The first electron miniband of a CdTe/CdMgTe superlattice with eight layers in 31.2 nm

At zero in-plane momentum, an electron's envelope u(z) has H = −(d/dz) p (d/dz) + V, with p = (38.1/m) meV nm² for a relative mass m. These model layers repeat without end:

layer | material | d (nm) | V (meV) | m
1 | Cd0.7Mg0.3Te | 1 | 360 | 0.12
2 | CdTe | 8 | 0 | 0.1
3 | Cd0.7Mg0.3Te | 2 | 360 | 0.12
4 | CdTe | 7 | 0 | 0.1
5 | Cd0.7Mg0.3Te | 1.2 | 360 | 0.12
6 | CdTe | 6 | 0 | 0.1
7 | Cd0.7Mg0.3Te | 2 | 360 | 0.12
8 | CdTe | 4 | 0 | 0.1

Enclose miniband 1 for all Bloch vectors, in meV.

All bounds are rounded outwards (lower ones down, upper ones up). Widths, gaps and percentages come from the printed bounds.

A free (Neumann) cut lets u jump, so it can only lower the levels. A hard (Dirichlet) one forces u = 0, and can only raise them. Neither leaves any dependence on the Bloch vector. Cutting all eight interfaces leaves boxes with levels V + p(jπ/d)², from j = 0 if free and j = 1 if hard. Here p ≈ 317.5, 381, 317.5, 381, 317.5, 381, 317.5, 381 and pπ²/d² ≈ 3134, 58.8, 783, 76.7, 2176, 104, 783, 235. Rounded outwards, the free levels start 0, 0 and the hard ones 59, 77.

Cutting through the middles of layers 1, 3, 5 and 7 leaves four wells.

between layers | lowest free levels ≥ | lowest hard levels ≤
1 and 3 | 27.77, 115.15 | 42.24, 169.06
3 and 5 | 34.90 | 51.79
5 and 7 | 42.83 | 66.48
7 and 1 | 66.38 | 127.38

Sorted, these put miniband 1 in [27.77, 42.24] and miniband 2 above 34.90, which doesn't separate them.

Each level is certified by a count. A layer's solution with end values u and w gives ⟨H − E⟩ = a(u² + w²) − 2buw, where q = √(|E − V|/p), a = pq cot qd and b = pq/sin qd (hyperbolic if E < V). Adding these forms gives an exact Schur complement, a cyclic matrix in which neighbouring interfaces couple by −b (the last by +b if u is antiperiodic). So the levels below E number Σ ⌊qd/π⌋, over layers with E > V, plus that matrix's negative pivots (Wittrick–Williams).

By Floquet theory the bottom of miniband 1 is the first periodic level. At E = 32.92, with p and q unrounded in the later columns:

layer | E − V | q | qd | a | b
1 | −327.08 | 1.0150 | 1.015 | 419.705 | 268.895
2 | 32.92 | 0.2939 | 2.352 | −110.962 | 157.655
3 | −327.08 | 1.0150 | 2.030 | 333.568 | 86.137
4 | 32.92 | 0.2939 | 2.058 | −59.280 | 126.715
5 | −327.08 | 1.0150 | 1.218 | 384.069 | 208.952
6 | 32.92 | 0.2939 | 1.764 | −21.873 | 114.109
7 | −327.08 | 1.0150 | 2.030 | 333.568 | 86.137
8 | 32.92 | 0.2939 | 1.176 | 46.693 | 121.337

From the interface before layer 1, the diagonal is 466.398, 308.743, 222.606, 274.288, 324.789, 362.196, 311.695, 380.261 and the corner entry −121.337. These rounded entries have pivots 466, 154, 60.9, 152, 219, 163, 232, 5.7, of the same signs as the exact ones, so the count is 0 + 0 = 0 and the bottom is above 32.92.

The top of miniband 1 is the first antiperiodic level. At E = 33.07:

layer | E − V | q | qd | a | b
1 | −326.93 | 1.0147 | 1.015 | 419.661 | 268.915
2 | 33.07 | 0.2946 | 2.357 | −112.411 | 158.858
3 | −326.93 | 1.0147 | 2.029 | 333.502 | 86.159
4 | 33.07 | 0.2946 | 2.062 | −60.089 | 127.320
5 | −326.93 | 1.0147 | 1.218 | 384.018 | 208.973
6 | 33.07 | 0.2946 | 1.768 | −22.391 | 114.460
7 | −326.93 | 1.0147 | 2.029 | 333.502 | 86.159
8 | 33.07 | 0.2946 | 1.178 | 46.447 | 121.478

From the interface before layer 1, the diagonal is 466.108, 307.250, 221.091, 273.413, 323.929, 361.627, 311.111, 379.949 and the corner entry 121.478. These rounded entries have pivots 466, 152, 55.2, 139, 207, 151, 224, −2.3, of the same signs as the exact ones, so the count is 0 + 1 = 1 and the top is below 33.07.

Bisecting on the same count gives the levels for each choice of cut:

cut at | bottom ≥ | top ≤ | excess over the last row's width | time
every interface | 0 | 59 | 4.2×10⁴% | –
every barrier | 27.77 | 42.24 | 1.0×10⁴% | 0.3 s
middle of layer 1 only | 28.97 | 37.67 | 6159% | 0.1 s on average
middle of layer 2 only | 31.87 | 39.48 | 5375% | –
middle of layer 3 only | 31.79 | 35.19 | 2346% | –
middle of layer 4 only | 32.754 | 33.459 | 407% | –
middle of layer 5 only | 32.683 | 33.205 | 276% | –
middle of layer 6 only | 32.876 | 33.087 | 52% | –
middle of layer 7 only | 32.891 | 33.125 | 68% | –
middle of layer 8 only | 31.77 | 34.20 | 1648% | –
no cut | 32.929 | 33.068 | – | 0.1 s

The free cut in layer 1 loses about 4.0 at the bottom. Adding γu² just after it and subtracting γu² just before it changes nothing in the uncut crystal, but makes the bound 31.474 at γ = 76, 32.913 at γ = 150 and −79.978 at γ = 300 meV nm. These γ are chosen from the uncut crystal's edge state, as about half, once and twice its p(du/dz)/u ≈ 152 there.

With no cut, the bottom is also at most 32.930 and the top at least 33.067, so the width lies in [0.137, 0.139]. Miniband 2 starts in [39.854, 39.855], so the gap above lies in [6.786, 6.788].